Ground state of a quantum graph with one independent loop and seven Dirichlet ends

The wires are AB, BD, CE, DE, DF, GI, IJ, JK, KN, AO, BO, CO, EO, GO of length 1; AC, FG, FH, KL, KM, IO, JO of length 2. On each, the Hamiltonian is −d²/dx². At an end marked O, ψ = 0. At the vertices A to N, ψ is continuous and its outgoing slopes add up to zero. Bound the lowest level λ₁.

Bounds are rounded outwards (lower ones down, upper ones up), and the tabulated energies are rounded up. Gaps come from the printed bounds.

The total length is 28, and cutting FH, JK, KL, KM or KN would isolate a part from O, so rearrangement onto an interval with one free end gives λ₁ ≥ π²/3136 ≥ 0.00314.

The torsion function w solves −w″ = 1. Its vertex values, named after the vertices, obey Σ(own − neighbour's)/ℓ = Σℓ/2, summed over a vertex's wires, of lengths ℓ:

5A − 2B − C = 4
−2A + 6B − 2D = 3
−A + 5C − 2E = 4
−2B + 6D − 2E − 2F = 3
−2C − 2D + 6E = 3
−2D + 4F − G − H = 5
−F + 5G − 2I = 4
−F + H = 2
−2G + 5I − 2J = 4
−2I + 5J − 2K = 4
−2J + 6K − L − M − 2N = 6
−K + L = 2
−K + M = 2
−2K + 2N = 1

So (A, B, C, D, E, F, G, H, I, J, K, L, M, N) = (1072, 1276, 1072, 2105, 1276, 3112, 2088, 3980, 2796, 4034, 6421, 7289, 7289, 6638)/434.

wire | ℓ | w, with x from the first end | maximum | ∫w | ∫w²
AB | 1 | 536/217 + 421x/434 − x²/2 | 2.941 at x = 421/434 | 2.788 | 7.79
AC | 2 | 536/217 + x − x²/2 | 2.970 at x = 1 | 5.607 | 15.76
BD | 1 | 638/217 + 523x/217 − x²/2 | 4.850 at D | 3.978 | 16.13
CE | 1 | 536/217 + 421x/434 − x²/2 | 2.941 at x = 421/434 | 2.788 | 7.79
DE | 1 | 2105/434 − 306x/217 − x²/2 | 4.850 at D | 3.978 | 16.13
DF | 1 | 2105/434 + 612x/217 − x²/2 | 7.171 at F | 6.094 | 37.58
FG | 2 | 1556/217 − 39x/217 − x²/2 | 7.171 at F | 12.648 | 80.96
FH | 2 | 1556/217 + 2x − x²/2 | 9.171 at H | 17.008 | 145.34
GI | 1 | 1044/217 + 925x/434 − x²/2 | 6.442 at I | 5.710 | 32.83
IJ | 1 | 1398/217 + 1455x/434 − x²/2 | 9.295 at J | 7.952 | 63.91
JK | 1 | 2017/217 + 6x − x²/2 | 14.79 at K | 12.128 | 149.62
KL | 2 | 6421/434 + 2x − x²/2 | 16.795 at L | 32.257 | 520.95
KM | 2 | 6421/434 + 2x − x²/2 | 16.795 at M | 32.257 | 520.95
KN | 1 | 6421/434 + x − x²/2 | 15.29 at N | 15.128 | 228.89
AO | 1 | 536/217 − 855x/434 − x²/2 | 2.470 at A | 1.318 | 2.25
BO | 1 | 638/217 − 1059x/434 − x²/2 | 2.940 at B | 1.553 | 3.13
CO | 1 | 536/217 − 855x/434 − x²/2 | 2.470 at C | 1.318 | 2.25
EO | 1 | 638/217 − 1059x/434 − x²/2 | 2.940 at E | 1.553 | 3.13
GO | 1 | 1044/217 − 1871x/434 − x²/2 | 4.811 at G | 2.489 | 8.12
IO | 2 | 1398/217 − 482x/217 − x²/2 | 6.442 at I | 7.109 | 32.23
JO | 2 | 2017/217 − 1583x/434 − x²/2 | 9.295 at J | 9.962 | 64.06

For a positive function, the least value of −w″/w is a lower bound (Barta), so λ₁ ≥ 1/max w ≥ 0.05954. As a trial state, w gives λ₁ ≤ ∫w/∫w² ≈ 185.62/1959.8, at most 0.09472.

Grounding one more vertex (ψ = 0 there) gives a lowest level of at most λ₂. The new torsion function peaks at 16.75 for A, 16.69 for B, 16.75 for C, 16.47 for D, 16.69 for E, 16.13 for F, 331/22 for G, 16.49 for H, 25/2 for I, 8.215 for J, 8.415 for K, 8.743 for L, 8.743 for M and 8.651 for N. With J grounded it has A = 255/107, B = 296/107, C = 255/107, D = 945/214, E = 296/107, F = 665/107, G = 301/107, H = 879/107, I = 206/107, K = 11/2, L = 15/2, M = 15/2, N = 6 and peaks at H, so Barta gives λ₂ ≥ 0.121.

The energy of w is 185.62/1959.8 ≈ 0.094714, and its variance is 28/1959.8 − 0.094714² ≈ 0.005316. Temple's bound is 0.094714 − 0.005316/(0.121 − 0.094714), which leaves nothing. Each further step solves −v″ = w and replaces w by v. The table gives its energy and variance, and Temple's bound both with λ₂ ≥ 0.121 and with λ₂ ≥ 0.191, which an exact count of levels proves.

step | upper | variance | lower, with 0.121 | with 0.191 | smaller gap/upper | time so far
1 | 0.09472 | 0.005316 | no bound | 0.03950 | 58% | <1 ms
2 | 0.078979 | 0.0003035 | 0.07175 | 0.07626 | 3.4% | 3 ms
3 | 0.077003 | 4.27×10⁻⁵ | 0.07603 | 0.07662 | 0.50% | 6 ms
4 | 0.0766947 | 6.74×10⁻⁶ | 0.076542 | 0.076635 | 0.078% | 10 ms